Weighted clusters for the spin-1/2 XXZ model on a bond-depleted body-centred cubic lattice, J = (0.4, 1, 0.6), Δ = 2

Spins 1/2 sit on an infinite body-centred cubic lattice with 2/5 of its bonds removed. Its 3D cell has five sites (A1 to A4, B), and A2(−1,0,0) is A2 shifted by (−1,0,0) cells. Each cell's twelve bonds form three symmetry classes:
class 1, J₁ = 0.4: A1–A2(−1,0,0), A1–A4, A2–A3(−1,0,0), A3–A4 (making chains)
class 2, J₂ = 1: A1–A2, A1–A4(−1,0,0), A2–A3, A3–A4(1,0,0) (making chains)
class 3, J₃ = 0.6: A1–B(0,−1,1), A2–B(0,0,1), A3–B, A4–B(0,−1,0) (making four-arm stars)
H = Σ J (SˣᵢSˣⱼ + SʸᵢSʸⱼ + Δ SᶻᵢSᶻⱼ) counts each bond once, with Δ = 2 and ħ = 1. Bound the ground-state energy per site, e.

Bounds are rounded outwards (lower ones down, upper ones up). Unless stated otherwise, gaps and percentages come from the printed numbers.

Let t₁, t₂, t₃ be the means of ⟨SˣSˣ + SʸSʸ⟩ over each class and z₁, z₂, z₃ those of ⟨SᶻSᶻ⟩ over each class. Then e = 0.32 t₁ + 0.8 t₂ + 0.48 t₃ + 0.64 z₁ + 1.6 z₂ + 0.96 z₃. One bond splits by its total Sᶻ, with levels −0.4, 0, 0.2 in class 1; −1, 0, 0.5 in class 2; −0.6, 0, 0.3 in class 3. Term by term, e ≥ −(4/5) × 0.4 − (4/5) × 1 − (4/5) × 0.6 = −1.6000.

Any state bounds e from above. These repeat a unit along the given cell vectors, perhaps with commuting or disjoint gates on top, so that interval arithmetic can evaluate them on the infinite lattice.
optimized unit | repeated by | e ≤
ten unentangled spins | (1,0,0) (1,−1,1) (0,1,1) | −0.8 + 10⁻⁶
ten spins with 24 commuting gates exp(−iθSᶻSᶻ), one a bond, in local axes | (1,0,0) (1,−1,1) (0,1,1) | −0.8597
one 12-site and one 8-site cluster | (2,0,0) (1,−1,1) (1,−1,−1) | −0.8388
one 12-site and one 8-site cluster joined by five 4-site gates | (2,0,0) (1,−1,1) (1,−1,−1) | −0.8569

For Anderson's cluster bound, spread one cell's total couplings, 1.6 for t₁, 4 for t₂, 2.4 for t₃, 3.2 for z₁, 8 for z₂ and 4.8 for z₃, over the matching terms in a cluster, to make an operator W. Averaged over its symmetry copies, ⟨W⟩ = 5e in the ground state, so e ≥ λ/5 for its lowest eigenvalue λ. The weights can be tuned, and other terms added with weights that cancel over equivalent places, since neither changes that average. These are six of 50 clusters tried with tuned weights, each the best trade-off of bound and simplicity in its size range, except V, picked as a weaker contrast:
I, A1 with four of its five neighbours and one further site: A1, A2(−1,0,0), A2, A4(−1,0,0), B(0,−1,1), A3(−1,0,0)
II, A1 with its five neighbours and two further sites: A1, A2(−1,0,0), A2, A4(−1,0,0), A4, A3(−1,0,0), B(0,−1,1), B(0,−1,0)
III, a class-2 bond with its eight neighbours: A1, A2, A1(1,0,0), A4, A3(−1,0,0), A2(−1,0,0), A3, A4(−1,0,0), B(0,−1,1), B(0,0,1)
IV, a square with its eight neighbours: A1, A2, A3(−1,0,0), A4, A2(−1,0,0), A4(−1,0,0), A3, A1(1,0,0), B(0,−1,0), B(0,0,1), B(−1,0,0), B(0,−1,1)
V, a square with six of its eight neighbours and two further sites: A1, A2, A3(−1,0,0), A4, A2(−1,0,0), A4(−1,0,0), A3, A1(1,0,0), B(0,−1,0), B(0,0,1), A2(1,0,0), A4(1,0,0)
VI, a square with its eight neighbours and two further sites: A1, A2, A3(−1,0,0), A4, A2(−1,0,0), A4(−1,0,0), A3, A1(1,0,0), B(0,−1,0), B(0,0,1), B(−1,0,0), B(0,−1,1), A2(1,0,0), A4(1,0,0)

The table has certified lower bounds on e, with the number of free weights in brackets. The gap is from a row's best bound to the best trial state's energy, relative to that energy's magnitude, 0.8597.
cluster | sites | bonds by class | equal weights | tuned weights | added pair terms | added four-site terms | gap | seconds
I | 6 | 3+3+1 | −0.9745 | −0.9165 (8) | −0.8939 (10) | −0.8937 (12) | 4.0% | 0.2
II | 8 | 4+4+2 | −0.9459 | −0.8970 (14) | −0.8786 (28) | not run | 2.2% | 0.5
III | 10 | 6+6+2 | −0.9412 | −0.8783 (22) | −0.8769 (54) | not run | 2.0% | 4
IV | 12 | 6+6+4 | −0.8986 | −0.8762 (10) | −0.8747 (34) | not run | 1.7% | 3
V | 12 | 8+8+2 | −0.9788 | −0.8960 (12) | −0.8749 (32) | not run | 1.8% | 3
VI | 14 | 8+8+4 | −0.9136 | −0.8752 (14) | −0.8726 (52) | not run | 1.5% | 34
On VI, tuned weights close 71% of the gap from −0.9136 and added pair terms 4.8%.

Number the sites of IV from 1 to 12. Each row's terms share its weight evenly.
for | terms | equal weight | mean in a ground state of that W | tuned weight
t₁ | 1–4, 2–3 | 8/15 | −0.033 | 0.6
t₁ | 1–5, 3–6 | 8/15 | −0.049 | 0.5
t₁ | 2–8, 4–7 | 8/15 | −0.049 | 0.5
t₂ | 1–2, 3–4 | 4/3 | −0.083 | 1.5
t₂ | 1–6, 3–5 | 4/3 | −0.158 | 1.3
t₂ | 2–7, 4–8 | 4/3 | −0.158 | 1.2
t₃ | 1–12, 3–11 | 1.2 | −0.153 | 1.2
t₃ | 2–10, 4–9 | 1.2 | −0.153 | 1.2
z₁ | 1–4, 2–3 | 16/15 | −0.193 | 4.2
z₁ | 1–5, 3–6 | 16/15 | −0.209 | −0.5
z₁ | 2–8, 4–7 | 16/15 | −0.209 | −0.5
z₂ | 1–2, 3–4 | 8/3 | −0.201 | 6.6
z₂ | 1–6, 3–5 | 8/3 | −0.231 | 0.8
z₂ | 2–7, 4–8 | 8/3 | −0.231 | 0.6
z₃ | 1–12, 3–11 | 2.4 | −0.231 | 2.5
z₃ | 2–10, 4–9 | 2.4 | −0.231 | 2.3
Equal weights let t₂ be −0.158 on 2–7 but −0.083 on the equivalent 1–2. Tuning gives these two terms the weights 0.60 and 0.75, and both means become −0.113 in a mixture of the tuned W's lowest states. For total Sᶻ = 0, 1, 2, 3, 4, W's lowest levels are −4.3812, −4.3499, −4.2651, −3.7003, −3.1346, and no other sector goes below the least of them. With these rounded weights, interval Cholesky factorization proves W ≥ −4.3813, so e ≥ −0.8763. The table's −0.8762 comes from a separate certificate, with the weights tuned to seven decimals.

That optimum still tells apart operators that the lattice makes equivalent. Added terms equalize the sets (a), (b) and (c) in turn, each the best of up to four tried, using seven of the 24 further free weights.
set | added terms | mean just before its turn | weight
(a) | SˣSˣ + SʸSʸ on 1–3 | 0.018 | 0.003
(a) | SˣSˣ + SʸSʸ on 2–4 | 0.018 | −0.214
(a) | SˣSˣ + SʸSʸ on 5–6 | 0.032 | 0.147
(a) | SˣSˣ + SʸSʸ on 7–8 | 0.032 | 0.064
(b) | Sᶻ₁Sᶻ₃ | 0.209 | −0.294
(b) | Sᶻ₂Sᶻ₄ | 0.209 | −0.787
(b) | Sᶻ₅Sᶻ₆ | 0.215 | 0.363
(b) | Sᶻ₇Sᶻ₈ | 0.215 | 0.718
(c) | Sᶻ₂Sᶻ₁₁, Sᶻ₄Sᶻ₁₂ | 0.221 | −1.6
(c) | Sᶻ₇Sᶻ₉, Sᶻ₈Sᶻ₁₀ | 0.222 | 1.6
The 16 earlier weights are now 0.797, 0.347, 0.456, 1.723, 0.815, 1.462, 1.12, 1.28, 1.706, 0.086, 1.408, 5.362, 1.01, 1.628, 0.889, 3.911. With this rounding, W ≥ −4.3750, so e ≥ −0.8750, a gain of 0.0013. With unrounded weights, the three steps bring 40%, 42% and 18% of the gain. The table's −0.8747 comes from a separate certificate, with all 34 free weights tuned to seven decimals.

The best lower bound is the table's entry for VI with added pair terms, whose certificate isn't printed. So −0.8726 ≤ e ≤ −0.8597, which is 0.0597 to 0.0726 below the unentangled state's −0.8. Quantum Monte Carlo on 1440 sites at temperature 1/40 gives an uncertified −0.8620 ± 0.0002, 82% of the way from the lower bound to the upper.
uncertified mean | optimum of cluster VI | best trial state | difference × coefficient in e
t₁ | −0.0371 | −0.0297 | 0.0024
t₂ | −0.1024 | −0.0949 | 0.0060
t₃ | −0.1088 | −0.0600 | 0.0234
z₁ | −0.2161 | −0.2268 | −0.0068
z₂ | −0.2255 | −0.2349 | −0.0150
z₃ | −0.2370 | −0.2340 | 0.0029
The last column adds up to 0.0129, which is cluster VI's gap.

Retuning cluster IV, without added terms, at other values of Δ gives these bounds, beside some of its uncertified means:
Δ | e ≥ | z₁ | z₂ | z₃
0.5 | −0.5054 | −0.03 | −0.08 | −0.09
1 | −0.5799 | −0.08 | −0.12 | −0.14
1.5 | −0.7073 | −0.17 | −0.19 | −0.21
2.5 | −1.0598 | −0.23 | −0.23 | −0.24
3 | −1.2494 | −0.23 | −0.24 | −0.24
4 | −1.6367 | −0.24 | −0.24 | −0.25
Used as a trial state at another Δ, the original ground state has energy e + (0.32 z₁ + 0.8 z₂ + 0.48 z₃)(Δ − 2), which can't be below that row's bound. Since e ≤ −0.8597, Δ = 4 gives 0.32 z₁ + 0.8 z₂ + 0.48 z₃ ≥ (−1.6367 + 0.8597)/2 ≥ −0.389 and Δ = 1.5 gives 0.32 z₁ + 0.8 z₂ + 0.48 z₃ ≤ (−0.7073 + 0.8597)/(−0.5) ≤ −0.304.